A lower bound worked in full for FCO, (3e, 3o)

The model geometry is Cs, with these bond lengths in Å: C–O 1.17; C–F 1.31. Angle: F–C–O 128°. H is the Coulomb Hamiltonian of 3 electrons in the 3 natural orbitals of a ²A′ CASSCF/cc-pVDZ solution, with 10 inner orbitals (9 a′, 1 a″) kept full.

Orbitals (Cs labels; main atomic weights):
1 (a″): π(C–O); O 2p 68%, C 2p 30%
2 (a′): in-plane π*(C–O, C–F); C 2p 45%, C 2s 34%
3 (a″): π*(C–O); C 2p 62%, O 2p 31%

With E_pq = Σ_σ a†_pσ a_qσ, and leaving out the constant energy of the nuclei and inner orbitals, H = Σ h_pq E_pq + ½ Σ (pq|rs)(E_pq E_rs − δ_qr E_ps). The integrals below, rounded to whole millihartrees (mEh), define this finite model, whose lower bounds say nothing about the continuum. Those not related to them by permutation symmetry are zero.
h₁₁ = −1607, h₂₂ = −1302, h₃₃ = −1142, h₁₃ = −83
(11|11) = 613, (22|22) = 591, (33|33) = 598, (11|22) = 413, (11|33) = 577, (22|33) = 475
(12|12) = 16, (13|13) = 177, (23|23) = 39
(11|13) = 119, (12|23) = −18, (13|22) = −58, (13|33) = 58

Enclose its lowest doublet energy E by a trial state and a certificate short enough to check.

Energy bounds are rounded outwards (lower ones down, upper ones up), and floors on eigenvalues and the certificate's constant are rounded down. Gaps come from the printed energies.

The determinant Φ with occupations |210⟩ has E₀ = 2h₁₁ + h₂₂ + (11|11) + 2(11|22) − (12|12) = −3093. These orthogonal functions have its spin:
E₃₁²Φ/2, with coupling to Φ (13|13) = 177, lies −2h₁₁ + 2h₃₃ − (11|11) + (33|33) − 2(11|22) + 2(22|33) + (12|12) − (23|23) = 1016 above it
E₂₁E₃₂Φ, with squared norm 2 and coupling to Φ −h₁₃ − (11|13) + 2(12|23) − (13|22) = −14
On Φ and these, H − E₀ has the lower triangle [0; 177, 1016; −14, 101, 830]. The coefficients 1, −0.17, 0.04 give E ≤ −3093 − 31.9832/1.0321 ≤ −3123.98. Full CI, which is numerically exact, gives E ≤ −3124.614, so the correlation energy E₀ − E is 31.614 mEh.

On 3 electrons, H is a sum over pairs of K = (h + h′)/2 + v, where h and h′ act on the pair's two electrons and v is their repulsion. A doublet has on average 1.5 singlet and 1.5 triplet pairs. Each costs at least K's lowest eigenvalue for its spin (the D condition). The normalized pair 11 has 2×(−1607)/2 + 613 = −994.0, and 12 has (−1607 − 1302)/2 + 413 ± 16. Here are K's blocks, as rounded lower triangles, each with a floor on its eigenvalues that was proved by exact elimination.
Singlet 11, 13, 22, 33: [−994.0; 109.6, −620.5; 16.0, −25.5, −711.0; 177.0, 23.3, 39.0, −544.0] ≥ −1076.0
Singlet 12, 23: [−1025.5; −117.5, −708.0] ≥ −1064.3
Triplet 12, 23: [−1057.5; 81.5, −786.0] ≥ −1080.1
Triplet 13: −974.5
So E ≥ −1.5×1076.0 − 1.5×1080.1 ≥ −3234.2, a gap of 347% of the correlation energy.

Holes give the Q condition. The full shell has the Fock elements F₁₁ = −1607 + 613 + 2×413 − 16 + 2×577 − 177 = 793, F₂₂ = −1302 + 591 + 2×413 − 16 + 2×475 − 39 = 1010, F₃₃ = −1142 + 598 + 2×577 − 177 + 2×475 − 39 = 1344 and F₁₃ = −4, and the energy tr(h + F) = −904. Its 3 holes have −F for h and the same repulsion, and form 1.5 singlet and 1.5 triplet pairs.
Singlet 11, 13, 22, 33: [−180.0; 171.1, −314.5; 16.0, −25.5, −419.0; 177.0, 84.9, 39.0, −746.0] ≥ −802.9
Singlet 12, 23: [−472.5; −74.0, −663.0] ≥ −688.4
Triplet 12, 23: [−504.5; 38.0, −741.0] ≥ −747.0
Triplet 13: −668.5
So E ≥ −904 − 1.5×802.9 − 1.5×747.0 ≥ −3228.9, a gap of 330%.

Subtracting squares first does better. Let γ_pq = ⟨E_pq⟩ and Γ_pq,rs = Σ_στ ⟨a†_pσ a†_qτ a_sτ a_rσ⟩ = Γ_qp,sr = Γ_rs,pq in a real state, so that ⟨H⟩ = Σ h_pq γ_pq + ½ Σ (pr|qs) Γ_pq,rs. ‖B‖² is ⟨B†B⟩ summed over any spin components, P†_pq = a†_p↑a†_q↓ + a†_q↑a†_p↓ (one term if p = q), and σ_pq = a†_p σ a_q with Pauli's matrices.
s₁ = ‖P†₁₃ + 0.63P†₁₁ + 0.11P†₃₃‖² = 2.409 − 1.3969γ₁₁ − 1.0121γ₃₃ − 1.48γ₁₃ + 0.19845Γ₁₁,₁₁ + Γ₁₃,₁₃ + Γ₁₃,₃₁ + 0.00605Γ₃₃,₃₃ + 1.26Γ₁₁,₁₃ + 0.0693Γ₁₁,₃₃ + 0.22Γ₁₃,₃₃
s₂ = ‖P†₂₂ + 0.04P†₁₁‖² = 1.0016 − 0.0016γ₁₁ − γ₂₂ + 0.0008Γ₁₁,₁₁ + 0.5Γ₂₂,₂₂ + 0.04Γ₁₁,₂₂
s₃ = ‖σ₁₃ − 0.24σ₃₃ − 0.17σ₃₁ + 0.07σ₂₂‖² = 0.0867γ₁₁ + 0.0147γ₂₂ + 3.1728γ₃₃ + 0.2448γ₁₃ − 2.0578Γ₁₃,₁₃ − 1.0289Γ₁₃,₃₁ − 0.0147Γ₂₂,₂₂ + 0.0336Γ₂₃,₂₃ + 0.0672Γ₂₃,₃₂ − 0.1728Γ₃₃,₃₃ + 1.02Γ₁₁,₃₃ − 0.2324Γ₁₂,₂₃ − 0.1162Γ₁₂,₃₂ + 1.1952Γ₁₃,₃₃

In ⟨H⟩ − 267.2s₁ − 209.6s₂ − 145.2s₃, these coefficients change:
constant: −2.409×267.2 − 1.0016×209.6 ≥ −853.63
γ₁₁: −1607 + 1.3969×267.2 + 0.0016×209.6 − 0.0867×145.2 ≈ −1246
γ₂₂: −1302 + 209.6 − 0.0147×145.2 ≈ −1094.53
γ₃₃: −1142 + 1.0121×267.2 − 3.1728×145.2 ≈ −1332.26
γ₁₃: −166 + 1.48×267.2 − 0.2448×145.2 ≈ 193.91
Γ₁₁,₁₁: 306.5 − 0.19845×267.2 − 0.0008×209.6 ≈ 253.31
Γ₁₃,₁₃: 577 − 267.2 + 2.0578×145.2 ≈ 608.59
Γ₁₃,₃₁: 177 − 267.2 + 1.0289×145.2 ≈ 59.2
Γ₂₂,₂₂: 295.5 − 0.5×209.6 + 0.0147×145.2 ≈ 192.83
Γ₂₃,₂₃: 475 − 0.0336×145.2 ≈ 470.12
Γ₂₃,₃₂: 39 − 0.0672×145.2 ≈ 29.24
Γ₃₃,₃₃: 299 − 0.00605×267.2 + 0.1728×145.2 ≈ 322.47
Γ₁₁,₁₃: 238 − 1.26×267.2 ≈ −98.67
Γ₁₁,₂₂: 16 − 0.04×209.6 ≈ 7.62
Γ₁₁,₃₃: 177 − 0.0693×267.2 − 1.02×145.2 ≈ 10.38
Γ₁₂,₂₃: −36 + 0.2324×145.2 ≈ −2.26
Γ₁₂,₃₂: −116 + 0.1162×145.2 ≈ −99.13
Γ₁₃,₃₃: 116 − 0.22×267.2 − 1.1952×145.2 ≈ −116.33
Sharing each, unrounded, among its equal moments gives new integrals, and a new K.
Singlet 11, 13, 22, 33: [−739.39; −1.21, −621.34; 7.62, −25.46, −708.87; 10.38, −13.70, 39.00, −687.31] ≥ −741.45
Singlet 12, 23: [−741.27; −2.21, −714.03] ≥ −741.45
Triplet 12, 23: [−773.27; −0.04, −772.52] ≥ −773.28
Triplet 13: at least −739.74
So E ≥ −853.63 − 1.5×741.45 − 1.5×773.28 ≥ −3125.73, a gap of 3.5%, and with the short trial state −3125.73 ≤ E ≤ −3123.98.

What each square buys, with the weights optimized afresh each time:
square | E ≥ with those up to it | E ≥ with all but it
s₁ | −3194.9 | −3234.1
s₂ | −3150.9 | −3194.9
s₃ | −3125.7 | −3150.9

A semidefinite program over all squares of aa, a†a† and a†a (DQG) certifies −3125.468 (a gap of 2.7%, in 0.01 s). Adding T1 and T2′, the sums of two squares of cubic operators whose three-electron terms cancel, gives −3124.615 (exact but for rounding).